Spectral gap of a quantum graph with eleven vertices and 17 wires

The wires are AD, CD, CE, DF, EJ, FK, GI, HI, HJ of length 1; AH, BJ of length 2; AB, AC, BI, CG, EG, FH of length 3. The Hamiltonian is −d²/dx², with ψ continuous and outgoing slopes that add up to zero at each vertex, so λ₁ = 0. Bound the gap λ₂. Does an extra wire raise it or lower it?

Bounds are rounded outwards (lower ones down, upper ones up). Percentages and ratios come from the printed bounds.

Cutting FK disconnects the graph, so rearrangement compares it only with an interval of the same length 31 (Nicaise): λ₂ ≥ π²/961 ≥ 0.0102.

From above, take ψ linear on each wire, with A = 3, B = −5, C = 2, D = 5, E = −1, F = 9, G = −4, H = 0, I = −4, J = −2, K = 10.

wire | ℓ | ∫ψ′² | ∫ψ | ∫ψ²
AB | 3 | 64/3 | −3 | 19
AC | 3 | 1/3 | 15/2 | 19
AD | 1 | 4 | 4 | 49/3
AH | 2 | 9/2 | 3 | 6
BI | 3 | 1/3 | −27/2 | 61
BJ | 2 | 9/2 | −7 | 26
CD | 1 | 9 | 7/2 | 13
CE | 1 | 9 | 1/2 | 1
CG | 3 | 12 | −3 | 12
DF | 1 | 16 | 7 | 151/3
EG | 3 | 3 | −15/2 | 21
EJ | 1 | 1 | −3/2 | 7/3
FH | 3 | 27 | 27/2 | 81
FK | 1 | 1 | 19/2 | 271/3
GI | 1 | 0 | −4 | 16
HI | 1 | 16 | −2 | 16/3
HJ | 1 | 4 | −1 | 4/3
all | 31 | 133 | 6 | 441

With its mean removed, λ₂ ≤ 133/(441 − 6²/31) = 4123/13635 ≤ 0.3024.

On all such functions, ∫ψ′² − 0.3∫ψ² has the diagonal (1.267, 0.3667, 1.867, 2.7, 1.833, 1.833, 0.9667, 2.133, 1.833, 2.1, 0.9) and the off-diagonals −1.05 for ℓ = 1, −0.6 for ℓ = 2 and −0.4833 for ℓ = 3. Of its pivots 1.27, 0.182, 1.50, −1.35, 2.35, 2.21, 0.903, 2.20, 1.18, 1.80, 0.0013, one is negative, so these functions' gap exceeds 0.3. The rest of a general ψ vanishes at the vertices, adds its energy without a cross term, and costs at least π²/9. By Cauchy–Schwarz, 1/λ₂ ≤ 1/0.3 + 9/π², so λ₂ ≥ 0.2355. Dividing the wires into equal elements, the same two arguments give:

length | nodes | lower | upper | width/upper | time
1 | 25 | 0.2665 | 0.2740 | 2.7% | 2 ms
1/2 | 56 | 0.2676 | 0.2695 | 0.71% | 3 ms
1/4 | 118 | 0.26786 | 0.26832 | 0.17% | 9 ms
1/8 | 242 | 0.26792 | 0.26804 | 0.045% | 50 ms

On a wire of length ℓ, a solution of energy k² is fixed by its end values, which allows an exact count. The number of levels below k² is Σ⌊kℓ/π⌋ plus the number of negative Gaussian pivots of the vertex matrix with diagonal Σ cot kℓ and off-diagonals −1/sin kℓ.

Here every kℓ is below π, so only the pivots count.

k | pivots, A to K | count
0.51763 | 2.39, 0.210, 2.29, −8.95, 3.56, 3.75, 1.39, 4.04, 2.21, 3.35, 2.6×10⁻⁵ | 1
0.51764 | 2.39, 0.210, 2.29, −8.96, 3.56, 3.75, 1.39, 4.04, 2.21, 3.35, −8.8×10⁻⁵ | 2

The count alone gives 0.267940 ≤ λ₂ ≤ 0.267952, and its lower bound is 26 times the first one.

An extra wire adds both a connection and some length. The same count is repeated for four of the 55 pairs of vertices, starting where the trial ψ differs most.

added | ℓ | trial ψ at its vertices | new λ₂ ≥ | new λ₂ ≤ | change of midpoint
BK | 1 | −5, 10 | 0.28858 | 0.28859 | +7.7%
BK | 3 | −5, 10 | 0.24776 | 0.24777 | −7.5%
BK | 8 | −5, 10 | 0.11108 | 0.11109 | −59%
FH | 1 | 9, 0 | 0.30518 | 0.30519 | +14%
FH | 3 | 9, 0 | 0.25636 | 0.25637 | −4.3%
FH | 8 | 9, 0 | 0.12816 | 0.12817 | −52%
BH | 1 | −5, 0 | 0.27868 | 0.27869 | +4.0%
BH | 3 | −5, 0 | 0.26058 | 0.26059 | −2.7%
BH | 8 | −5, 0 | 0.13390 | 0.13391 | −50%
EI | 1 | −1, −4 | 0.26788 | 0.26789 | −0.02%
EI | 3 | −1, −4 | 0.25490 | 0.25491 | −4.9%
EI | 8 | −1, −4 | 0.14094 | 0.14095 | −47%

Among these, the largest rise is 14%, for FH of length 1, and the largest fall is 59%, for BK of length 8.